Nucleation of superconductivity in a film in a stepped magnetic field

The linearized Ginzburg–Landau operator H = −∂²/∂x² + (−i∂/∂y − A(x))² acts in the continuum strip, with ∂ψ/∂x = 0 at x = 0 and ∂ψ/∂x = 0 at x = 2.5. The field B = A′ is 0 for 0 < x < 2 and 0.5 for 2 < x < 2.5, and A(0) = 0. Enclose E, the bottom of the spectrum.

Bounds are rounded outwards (lower ones down, upper ones up), and the parabolas' minima are rounded down. Gaps come from the printed numbers.

Here A = 0 and ½x − 1 in turn. For ψ = e^(iky)f(x), the potential for f is (A − k)², with lowest level E(k).

From above, take f = 1 on 0 < x < 2.5. It has ∫f′² = 0.
x | ∫f² | ∫Af² | ∫A²f²
0 to 2 | 2 | 0 | 0
2 to 2.5 | 1/2 | 1/16 | 1/96
The best k is ⟨A⟩ ≈ 0.0250, with energy 0 + 0.0042 − 0.0006, so E ≤ 0.004.

A ranges from 0 to 0.25, and beyond those k the potential only rises. In between, E(k) − k² is a minimum of functions linear in k, so it's concave and lies above its chords. Fine step potentials bound E(k) at each node:
k | E(k) ≥ | parabola below E back to the last node (rounded) | its minimum
0 | 0.004 | – | –
0.25 | 0.054 | k² − 0.0500k + 0.0040 | 0.003 at 0.03
The weakest stretch, 0 to 0.25, gives E ≥ 0.003.

Finite elements at k = 0.025 give E ≤ 0.003529. With each E(k) bounded to five places:
nodes | weakest k | lower | gap/max abs(B) | seconds
2 | 0.03 | 0.003497 | 6.4e-5 | 0.05
With 2 nodes, the parabolas stay above the unrounded upper bound outside [0, 0.25], so any minimizing k lies there.

At k = 0.025, ⟨x⟩ ≈ 1.25, ⟨(A − k)²⟩ ≈ 0.00351 and E″ ≈ 2.0, and the regions hold 0.8017 and 0.1983 of the state (uncertified).